First hole band in a continuum model of alternately twisted trilayer WSe₂ at 2.5°, with a 2 meV bias

Take a moiré period of 7.6 nm and a mass of 0.43 mₑ, rounded so that a wave p = (h, j), in reciprocal vectors 60° apart, costs 81|p|² = 81(h² + hj + j²) meV. Summing over g = (1, 0), (−1, 1), (0, −1), and with illustrative couplings, one valley's holes see −16 Σ cos(g·r + 128°) + 1 in layer 1, −32 Σ cos(g·r − 128°) in layer 2 and −16 Σ cos(g·r + 128°) − 1 in layer 3. Tunnelling out of layer 2 multiplies by −24 Σ exp(iq·r), over q = (−1/3, −1/3), (2/3, −1/3), (−1/3, 2/3). Bloch vector k has p = k + G + K in layers 1 and 3 and k + G − K in layer 2, with K = (1/3, 1/3). G is any reciprocal vector. With bands E₁(k) ≤ E₂(k) ≤ …, bound the first one's width W and the gap Δ = min E₂ − max E₁, and test whether the band is topological.

Bounds not marked as approximate are rounded outwards (lower ones down, upper ones up), scaled squared distances up and margins down. Percentages and bounds on W and Δ come from the printed numbers.

The potential is at least −95.1 and the tunnelling at most 101.9 in norm, so H ≥ 81|p|² − 197. Using that on the waves beyond a cutoff, in the Schur complement, gives a lower matrix to set against Ritz's. At Γ and ±K, combine each wave with its turns by 120°, which takes (1, 0) to (−1, 1), and by 240°, weighted by 1, ωᵐ and ω²ᵐ, with ω = exp(2πi/3). H conserves this rotation index m, and the waves with |p|² ≤ 1/3 give these small matrices:

k | m | layer: diagonal entry | size of coupling | lowest level ≤ | with more waves
Γ | 0 | 1: 27 + 1 − 16 cos 128° ≈ 37.85; 2: 27 − 32 cos 128° ≈ 46.70; 3: 27 − 1 − 16 cos 128° ≈ 35.85 | 48, 48 | −26.2 | [−30.0, −29.9]
Γ | 1 | 1: 27 + 1 − 16 cos 248° ≈ 33.99; 2: 27 − 32 cos 248° ≈ 38.99; 3: 27 − 1 − 16 cos 248° ≈ 31.99 | 24, 24 | 1.9 | [−14.6, −14.5]
Γ | 2 | 1: 27 + 1 − 16 cos 8° ≈ 12.16; 2: 27 − 32 cos 8° ≈ −4.69; 3: 27 − 1 − 16 cos 8° ≈ 10.16 | 24, 24 | −31.6 | [−35.9, −35.8]
K | 0 | 1: 27 + 1 − 16 cos 128° ≈ 37.85; 2: 0; 3: 27 − 1 − 16 cos 128° ≈ 35.85 | 24√3, 24√3 | −43.1 | [−49.4, −49.3]
K | 1 | 1: 27 + 1 − 16 cos 8° ≈ 12.16; 3: 27 − 1 − 16 cos 8° ≈ 10.16 | 0 | 10.2 | [−11.4, −11.3]
K | 2 | 1: 27 + 1 − 16 cos 248° ≈ 33.99; 3: 27 − 1 − 16 cos 248° ≈ 31.99 | 0 | 32.0 | [−3.3, −3.2]
−K | 0 | 1: 1; 2: 27 − 32 cos 128° ≈ 46.70; 3: −1 | 24√3, 24√3 | −39.9 | [−44.0, −43.9]
−K | 1 | 2: 27 − 32 cos 8° ≈ −4.69 | – | −4.6 | [−30.4, −30.3]
−K | 2 | 2: 27 − 32 cos 248° ≈ 38.99 | – | 39.0 | [0.0, 0.1]

In the whole zone |k| ≤ 1/√3, and one lower matrix serves for all levels below −10 if the omitted waves lie higher:

waves | omitted waves at least | upper − lower for E₁ and E₂ at the corners
36 | 81(√(13/3) − 1/√3)² − 197 ≈ −14 | no bound
63 | 81(√(19/3) − 1/√3)² − 197 ≈ 108 | up to about 0.13
108 | 81(√(31/3) − 1/√3)² − 197 ≈ 366 | up to about 0.00031

The rotations and a mirror with complex conjugation leave 1/6 of the zone, a triangle with corners Γ = (0, 0), K′ = (2/3, −1/3) and K = (1/3, 1/3) (K′ is equivalent to −K). Cut it into cells, and let μ ≤ E₁ be the lower matrix's least eigenvalue. For any point c, μ − 81|k − c|² is concave in k, so its least value at the corners bounds the whole cell. With rounded entries, four triangles give E₁ ≥ −51.7:

corners | μ there | c | 81 × squared distance to c | least difference
Γ, (1/3, −1/6), (1/6, 1/6) | −35.9, −42.2, −45.1 | (0.21, 0.07) | 5.2, 3.5, 0.6 | −45.7
(1/6, 1/6), (1/3, −1/6), K | −45.1, −42.2, −49.4 | (0.33, 0.17) | 2.3, 9.1, 2.3 | −51.7
(1/3, −1/6), (1/2, 0), K | −42.2, −46.3, −49.4 | (0.33, 0.17) | 9.1, 2.4, 2.3 | −51.7
(1/3, −1/6), K′, (1/2, 0) | −42.2, −44.0, −46.3 | (0.54, −0.11) | 4.7, 3.1, 0.8 | −47.1

From above, freeze each cell's lowest state at its centre. Its energy is convex in k, so the corners prove E₁ ≤ −33.1:

corners | frozen state's energy there
Γ, (1/6, −1/12), (1/6, 1/6) | −33.1, −36.9, −42.7
(1/6, −1/12), (1/3, −1/6), (1/6, 1/6) | −37.5, −39.9, −41.7
(1/6, 1/6), (1/3, −1/6), K | −44.6, −35.7, −47.0
(1/3, −1/6), K′, K | −39.2, −37.2, −40.9

E₂ is bounded from below like E₁, after adding to the lower matrix a large multiple of the projector on the centre's lowest state, which has rank one. Conversely, E₁ ≤ −49.340 at K, E₁ ≥ −35.854 at Γ and E₂ ≤ −30.391 at K′, so Δ ≤ 5.463 and W ≥ 13.486. The slack is the distance to that, as a share of it. Now bisect the worst cell repeatedly, each half keeping its parent's bound if that is better. Here the corner values and distances aren't rounded.

triangles, at most | min E₁ ≥ | max E₁ ≤ | min E₂ ≥ | W ≤ | slack | time
4 | −51.5 | −33.1 | −33.3 | 18.4 | 36% | 0.3 s
16 | −49.355 | −35.847 | −30.956 | 13.508 | 0.16% | 1.4 s
64 | −49.355 | −35.847 | −30.392 | 13.508 | 0.16% | 3.5 s

So 13.486 ≤ W ≤ 13.508 and 5.455 ≤ Δ ≤ 5.463 meV. The band is isolated, with Δ/W ≥ 0.40, and has m = 2, 0 and 0 at Γ, K and −K. Up to sign, their sum is the Chern number modulo 3, so it isn't zero.

As the bias (half of which is added to layer 1, and half taken from the last layer) varies from its 2 meV, these are the lowest state's m and the least margin by which it lies below the next:

bias | Γ | K | −K
0 | 2, by 5.9 | 0, by 38 | 0, by 13
5 | 2, by 5.9 | 0, by 37 | 0, by 13
15 | 2, by 5.8 | 0, by 36 | 0, by 14
40 | 2, by 5.2 | 0, by 28 | 0, by 18
80 | 2, by 5.6 | 0, by 15 | 0, by 30